Bounds on the lowest ²B₂ and ⁴B₂ levels of He₂H₃⁴⁺ (flat bow tie, R = 1.5 bohr)

Three electrons move in the continuum around fixed nuclei: the equilateral triangles H(1)–He(1)–H(2) and H(1)–He(2)–H(3), of side R, point in opposite directions from H(1), in one plane, with He(1) on the same side as He(2), where R = 1.5. In atomic units Ĥ = h₁ + h₂ + h₃ + 1/r₁₂ + 1/r₁₃ + 1/r₂₃, with h = −∇²/2 − 1/r_H(1) − 2/r_He(1) − 1/r_H(2) − 2/r_He(2) − 1/r_H(3). Energies omit the nuclear repulsion, 2·1/1.5 + 4·2/1.5 + 1/2.598 + 4/2.598 + 2·2/3 ≈ 9.925. The point group is C2v, with H(1) at (0, 0, −0.21), He(1) at (0, 1.30, 0.54) and H(2) at (0, 1.30, −0.96) and the others placed by symmetry. In each of the sectors ²B₂ (transforming like y) and ⁴B₂, the levels are E₀ ≤ E₁ ≤ …, with each multiplet counted once. Enclose E₀.

Bounds are rounded outwards (lower ones and ρ down, upper ones up). Percentage gaps come from the printed numbers.

The simplest bound unites the centres. With the hydrogen-like g_A = −∇²/2 − 7/r_A, h = (1/7)g_H(1) + (2/7)g_He(1) + (1/7)g_H(2) + (2/7)g_He(2) + (1/7)g_H(3), so dropping the repulsion and filling each g's shells gives at least −55.125 for doublets (1s² 2s) and −36.75 for quartets (1s 2s 2p). The states of h below −1.16 are counted by the eigenvalues above 1 of its Birman–Schwinger kernel. Expanding that in 1925 Sturmians, with a bound on the rest, shows that eigenvalue number 28 is at most 0.985, so there are only 27: 11×a₁ + 7×b₂ + 6×b₁ + 3×a₂. Gaussian orbitals |i⟩ approximate those, and 4×a₁ + 3×b₂ + 2×b₁ + a₂ more allow for correlation. Bounds on their residuals prove h ≥ Σ eᵢ|i⟩⟨i| − 1.16(1 − P), where P projects on all 37. These are the main ones used below, with their radius about the centre of charge, their mean inverse distance from each kind of centre (which shows where they sit) and their e:

orbital | √⟨r²⟩ | ⟨1/r_H(1)⟩ | ⟨1/r_He(1)⟩ | ⟨1/r_H(2)⟩ | e
1a₁ | 1.32 | 1.00 | 1.02 | 0.59 | −4.763
1b₂ | 1.53 | 0.71 | 1.22 | 0.56 | −4.423
2a₁ | 1.47 | 1.09 | 0.84 | 0.65 | −3.513
3a₁ | 1.74 | 0.83 | 0.63 | 0.69 | −2.959
2b₂ | 1.9 | 0.64 | 0.62 | 0.89 | −2.896
1b₁ | 1.7 | 0.71 | 0.56 | 0.50 | −2.791
4a₁ | 2.3 | 0.58 | 0.53 | 0.43 | −2.298
1a₂ | 2.1 | 0.54 | 0.55 | 0.48 | −2.236

Without repulsion a configuration has its bare energy, the sum of its e. Bazley's projection restores part of the repulsion: by Cauchy–Schwarz, 1/r₁₂ is at least the operator that is (Q r₁₂ Q)⁻¹ on a set Q of orbital pairs and 0 elsewhere. One use of it is to split Ĥ into pairs, as half the sum of hᵢ + hⱼ + 2/rᵢⱼ. Each term is then above −8.308 (³B₂) as a triplet and −8.375 (¹A₁) as a singlet. That gives (3/4)(−8.308 − 8.375) ≥ −12.513 for doublets, which have on average 3/2 pairs of each kind, and (3/2)(−8.308) ≥ −12.462 for quartets, whose three pairs are all triplets. With the three projected repulsions kept together, a state with an electron outside P is only known to lie above the other two electrons' bound plus that electron's −1.16. That is a ceiling on the bounds, at −8.879 − 1.16 = −10.039 for doublets and −8.738 − 1.16 = −9.898 for quartets. With all pairs in Q, the sectors with the lowest bounds are:

sector | lowest configuration | bare | configurations | E₀ ≥
²B₂ | (1a₁)² 1b₂ | −4.763 − 4.763 − 4.423 = −13.949 | 4340 | −12.074
²A₁ | 1a₁ (1b₂)² | −4.763 − 4.423 − 4.423 = −13.609 | 4460 | −11.745
²B₁ | (1a₁)² 1b₁ | −4.763 − 4.763 − 2.791 = −12.317 | 4096 | −10.641
²A₂ | 1a₁ 1b₂ 1b₁ | −4.763 − 4.423 − 2.791 = −11.977 | 3976 | −10.464
⁴B₂ | 1a₁ 1b₂ 2a₁ | −4.763 − 4.423 − 3.513 = −12.699 | 1990 | −11.193
⁴A₁ | 1a₁ 1b₂ 2b₂ | −4.763 − 4.423 − 2.896 = −12.082 | 1960 | −10.673
⁴A₂ | 1a₁ 1b₂ 1b₁ | −4.763 − 4.423 − 2.791 = −11.977 | 1916 | −10.527
⁴B₁ | 1a₁ 1b₂ 1a₂ | −4.763 − 4.423 − 2.236 = −11.422 | 1904 | −10.064

The next bare energies in ²B₂ are 1a₁ 1b₂ 2a₁ at −12.699, (1a₁)² 2b₂ at −12.422 and 1a₁ 1b₂ 3a₁ at −12.145. The next bare energies in ⁴B₂ are 1a₁ 1b₂ 3a₁ at −12.145, 1a₁ 1b₂ 4a₁ at −11.484 and 1a₁ 2a₁ 2b₂ at −11.172. With Q limited to pairs of the lowest orbitals (65 s in all), the ceiling and the first two levels' bounds are:

orbitals | ²B₂ ceiling | E₀ ≥ | E₁ ≥ | ⁴B₂ ceiling | E₀ ≥ | E₁ ≥
2 | −10.077 | −12.280 | −12.218 | −9.926 | −12.280 | −11.726
3 | −10.071 | −12.191 | −11.808 | −9.921 | −11.721 | −11.295
4 | −10.060 | −12.168 | −11.797 | −9.909 | −11.286 | −11.048
6 | −10.057 | −12.157 | −11.061 | −9.908 | −11.259 | −11.047
9 | −10.052 | −12.132 | −11.048 | −9.904 | −11.238 | −10.725
13 | −10.050 | −12.126 | −11.032 | −9.903 | −11.228 | −10.710
27 | −10.046 | −12.112 | −11.015 | −9.901 | −11.216 | −10.684
32 | −10.044 | −12.098 | −10.994 | −9.900 | −11.203 | −10.668
37 | −10.039 | −12.074 | −10.981 | −9.898 | −11.193 | −10.657

For a normalized ψ of K symmetrized correlated Gaussians, λ = ⟨Ĥ⟩ is an upper bound and r = (Ĥ − λ)ψ is the residual. If λ < ρ ≤ E₁, then (Ĥ − E₀)(Ĥ − ρ) ≥ 0, which gives Temple's E₀ ≥ λ − ‖r‖²/(ρ − λ). Even with half its kinetic energy, h is certified to stay above −7.7. So with T the electrons' kinetic energy and any s > 0, Ĥ + c ≥ (T + s)/2 for c = 23.1 + s/2. Dividing the product by Ĥ + c discounts the residual's short wavelengths, and gives the weighted bound E₀ ≥ λ − μ(ρ + c)/(ρ − λ) for a certified μ ≥ 2⟨r|(T + s)⁻¹|r⟩. Both norms are rounded up far enough to cover the rounding of λ.

²B₂ has ρ = −10.981, s = 5 and c = 25.6:

K | λ | ‖r‖² | μ | Temple's bound | weighted bound | seconds
2 | −11.653 | 9.73 | 0.392 | −26.2 | −20.181 | 0.3
4 | −11.818 | 8.64 | 0.232 | −22.2 | −15.871 | 0.6
8 | −11.916 | 6.96 | 0.124 | −19.36 | −13.855 | 1.4
16 | −11.960 | 5.25 | 0.0626 | −17.33 | −12.895 | 3.6
32 | −11.986 | 2.65 | 0.0229 | −14.63 | −12.320 | 11
64 | −11.995 | 1.88 | 0.00846 | −13.85 | −12.117 | 32
128 | −11.9989 | 1.04 | 0.00249 | −13.03 | −12.0347 | 130

In the last row ρ − λ = 1.0179, so the weighted bound subtracts 0.00249·14.619/1.0179 ≤ 0.0358.

⁴B₂ has ρ = −10.657, s = 5 and c = 25.6:

K | λ | ‖r‖² | μ | Temple's bound | weighted bound | seconds
2 | −10.904 | 10.2 | 0.272 | −52.2 | −27.360 | 0.3
4 | −11.021 | 7.35 | 0.148 | −31.3 | −17.097 | 0.6
8 | −11.089 | 5.40 | 0.0897 | −23.6 | −14.192 | 1.3
16 | −11.133 | 4.28 | 0.0417 | −20.13 | −12.443 | 3.3
32 | −11.150 | 2.95 | 0.0171 | −17.14 | −11.669 | 9.0
64 | −11.157 | 1.56 | 0.00562 | −14.28 | −11.325 | 29
128 | −11.1593 | 0.886 | 0.00145 | −12.93 | −11.2025 | 110

In the last row ρ − λ = 0.5023, so the weighted bound subtracts 0.00145·14.943/0.5023 ≤ 0.0432.

Here are the lower bounds together. In brackets is each one's gap to the best upper bound, relative to the ionization energy (the ion's ground energy, from a separate trial function, less this level's upper bound: −8.857 + 11.998 = 3.141 for ²B₂) and the mean electron repulsion (1.467 for ⁴B₂).

method | ²B₂ | ⁴B₂
united centres | −55.125 (1373%) | −36.75 (1744%)
bare | −13.949 (62%) | −12.699 (105%)
pairs | −12.513 (16%) | −12.462 (89%)
Bazley, 37 orbitals | −12.074 (2.4%) | −11.193 (2.3%)
Temple | −13.03 (33%) | −12.93 (121%)
weighted | −12.0347 (1.1%) | −11.2025 (2.9%)
E₀ ∈ | [−12.0347, −11.9989] | [−11.193, −11.1593]

⁴B₂ − ²B₂ is in [0.8059, 0.8754], and the first row whose bound on ⁴B₂ proves that order is "Bazley, 37 orbitals". Adding at least 9.924 for the centres puts ²B₂ above −2.111, at least 2.736 above separated ground-state He + He⁺ + H⁺ + H⁺ + H⁺ (at most −(2 − 5/16)² − 2 ≤ −4.847, by a screened 1s² trial function). Adding at least 9.924 for the centres puts ⁴B₂ above −1.269, at least 3.231 above separated ground-state He⁺ + He⁺ + H + H⁺ + H⁺ (−2 − 2 − 1/2 = −4.5). The lowest doublet is ²B₂, as the same methods give ²A₁ ≥ −11.745, ²B₁ ≥ −10.641 and ²A₂ ≥ −10.464. The lowest quartet is ⁴B₂, as the same methods give ⁴A₁ ≥ −10.673, ⁴A₂ ≥ −10.527 and ⁴B₁ ≥ −10.064. The last trial functions have these means, which are not bounds (Σ runs over the electrons or their pairs, and equivalent centres are averaged):

state | kinetic energy | r₁₂ | Σ1/rᵢⱼ | Σ1/r_H(1) | Σ1/r_He(1) | Σ1/r_H(2)
²B₂ | 4.787 | 2.12 | 1.801 | 2.593 | 3.115 | 1.767
⁴B₂ | 5.600 | 2.32 | 1.467 | 2.580 | 3.004 | 1.816